Contact forces on a line: energy bounds for AABBC with masses 1 : 2 : 2

Particles on a continuous line, at zero total momentum, have H = Σpᵢ²/2mᵢ − Σgᵢⱼ δ(xᵢ − xⱼ), with ħ = 1, masses m_A = 1, m_B = 2 and m_C = 2, and couplings g_AA = 2, g_AB = 3, g_AC = 3, g_BB = 1 and g_BC = 4. Like particles are bosons. Bound the bottom E of the spectrum of AABBC, and test its stability.

Bounds given as decimals are rounded outwards (lower ones down, upper ones up), and decimal values of ε down. Percentages come from the printed numbers.

Pairs. If the kinetic energy is shared out as Σaᵢⱼpᵢⱼ², with pᵢⱼ conjugate to xᵢ − xⱼ, each attractive pair contributes at least −g²/4a. With μ the reduced mass, the naive a = 1/(8μ) drops the pairs' overall motion, and Hall and Post's a = (mᵢ + mⱼ)/(2μΣm) does not. Their optimized version also mixes spectators' momenta into each pᵢⱼ (particles are numbered alphabetically). Percentages are gaps to the best upper bound, relative to its size.
The attractive pairs AA, AB, AC, BB and BC get a = (1/4, 3/16, 3/16, 1/8, 1/8) and E ≥ −4 + 4 × (−12) + 2 × (−12) − 2 + 2 × (−32) = −142 (118%), or a = (1/4, 9/32, 9/32, 1/4, 1/4) and E ≥ −4 + 4 × (−8) + 2 × (−8) − 1 + 2 × (−16) = −85 (31%). With p₁₂ = (p₁ − p₂)/2, p₁₃ = (p₁ − p₃)/2 − (11/70)(p₂ + p₅) − (4/35)p₄, p₁₅ = (p₁ − p₅)/2 − (13/66)(p₂ + p₃ + p₄), p₃₄ = (p₃ − p₄)/2 and p₃₅ = (p₃ − p₅)/2 − (1/22)(p₁ + p₂) − (5/44)p₄, the shares can be a = (0.21016, 0.29433, 0.28967, 0.093419, 0.30729), rounded down, and E ≥ −79.59 (22%).

Orderings. Cut space into the orderings of the particles, and split each contact's g into shares y and y′ for the two orderings that meet there. In one ordering, give the particles numbers u that step up by y from left to right. Completing the squares |∂ᵢΨ + 2mᵢuᵢΨ|², with Σmu shifted to 0, absorbs those shares and leaves the energy ε = −2[Σmu² − (Σmu)²/Σm], so E ≥ min ε. One choice is y = g/2. Another is Barta's, 2mᵢuᵢ = −∂ᵢ ln ψ for ψ = exp(−Σκᵢⱼ|xᵢ − xⱼ|) with κ = μg, and then ε is ψ's local energy. Mirror images are counted together.
Here κ = 1 (AA), 2 (AB), 2 (AC), 1 (BB) and 4 (BC).
ordering | ε for y = g/2 | 2mu from ψ | its ε
AABBC | −42 | −7, −5, −1, 1, 12 | −147/2
AABCB | −81 | −7, −5, −1, 4, 9 | −123/2
AACBB | −207/4 | −7, −5, −4, 7, 9 | −147/2
ABABC | −81 | −7, −5, −1, 1, 12 | −135/2
ABACB | −81 | −7, −5, −1, 4, 9 | −111/2
ABBAC | −711/16 | −7, −5, −3, 3, 12 | −147/2
ABBCA | −711/16 | −7, −5, −3, 8, 7 | −147/2
ABCAB | −81 | −7, −5, 0, 3, 9 | −111/2
ABCBA | −81 | −7, −5, 0, 5, 7 | −123/2
ACABB | −207/4 | −7, −8, −1, 7, 9 | −147/2
ACBAB | −81 | −7, −8, 3, 3, 9 | −135/2
BAABC | −81 | −9, −3, −1, 1, 12 | −123/2
BAACB | −81 | −9, −3, −1, 4, 9 | −99/2
BABAC | −81 | −9, −3, −3, 3, 12 | −135/2
BACAB | −81 | −9, −3, 0, 3, 9 | −99/2
BBAAC | −207/4 | −9, −7, 1, 3, 12 | −147/2
Halving is limited by AABCB, where u = (0, 1, 5/2, 9/2, 13/2) and E ≥ −2[277/2 − 28²/8] = −81 (25%). Barta's choice is limited by AABBC, and gives E ≥ −147/2 (13%).

Best shares. Maximizing min ε, with y + y′ ≥ g at each contact, is a convex problem, whose solution is rounded here. The last column compares its multipliers with the orderings' probabilities in the best one-term trial state, each rounded so that they add up to 1.
ordering | y | ε | probability
AABBC | 1, 2.098, 0.5, 2.547 | −65.24 | 0.071 / 0.065
AABCB | 1, 1.941, 1.52, 1.453 | −65.22 | 0.081 / 0.082
AACBB | 1, 1.503, 2.48, 0.5 | −65.23 | 0.076 / 0.067
ABABC | 1.996, 0.902, 0.964, 2.404 | −65.22 | 0.065 / 0.065
ABACB | 1.891, 1.059, 1.508, 1.596 | −65.21 | 0.073 / 0.082
ABBAC | 2.116, 0.5, 2.036, 1.49 | −65.23 | 0.062 / 0.056
ABBCA | 2.115, 0.5, 2.524, 1.51 | −65.24 | 0.105 / 0.100
ABCAB | 1.862, 1.65, 1.492, 1.02 | −65.23 | 0.078 / 0.089
ABCBA | 1.98, 1.476, 1.476, 1.98 | −65.21 | 0.058 / 0.062
ACABB | 1.51, 1.497, 1.98, 0.5 | −65.21 | 0.061 / 0.053
ACBAB | 1.526, 2.35, 1.02, 0.885 | −65.23 | 0.073 / 0.071
BAABC | 1.004, 1, 1.108, 2.293 | −65.23 | 0.044 / 0.047
BAACB | 1.109, 1, 1.49, 1.707 | −65.24 | 0.048 / 0.059
BABAC | 0.884, 1.01, 1.892, 1.474 | −65.21 | 0.043 / 0.040
BACAB | 1.138, 1.51, 1.51, 1.138 | −65.22 | 0.026 / 0.032
BBAAC | 0.5, 1.99, 1, 1.49 | −65.23 | 0.036 / 0.030
So E ≥ −65.24, and with six decimals in y, E ≥ −65.23 (0.28%, 0.1 s).

Upper bounds. The state exp(−Σ c × gap between neighbours) is continuous if each rate c depends only on the two groups that the gap separates, and an ordering then has weight Π1/c, as does its mirror image.
Barta's ψ has c = 7 (A|ABBC), 9 (B|AABC), 12 (C|AABB), 12 (AA|BBC), 12 (AB|ABC), 15 (AC|ABB), 16 (BB|AAC) and 13 (BC|AAB), and the weighted mean of its ε gives E ≤ −64.66. Rates (6.8, 9.5, 12, 12, 12, 15, 16, 13) give −64.75, and a sum of six such terms gives −65.05 (9.7 s).

Result. The same method bounds the fragments, whose energies are the break-up thresholds. For the whole cluster, −65.23 ≤ E ≤ −65.05. The thresholds obey E(ABBC) ≥ −38.92, E(AABC) ≥ −33.00, E(AABB) ≥ −21.57 and E(ABC) + E(AB) ≥ −21.00, and the rest are no lower than the last, so AABBC is stable by at least 26.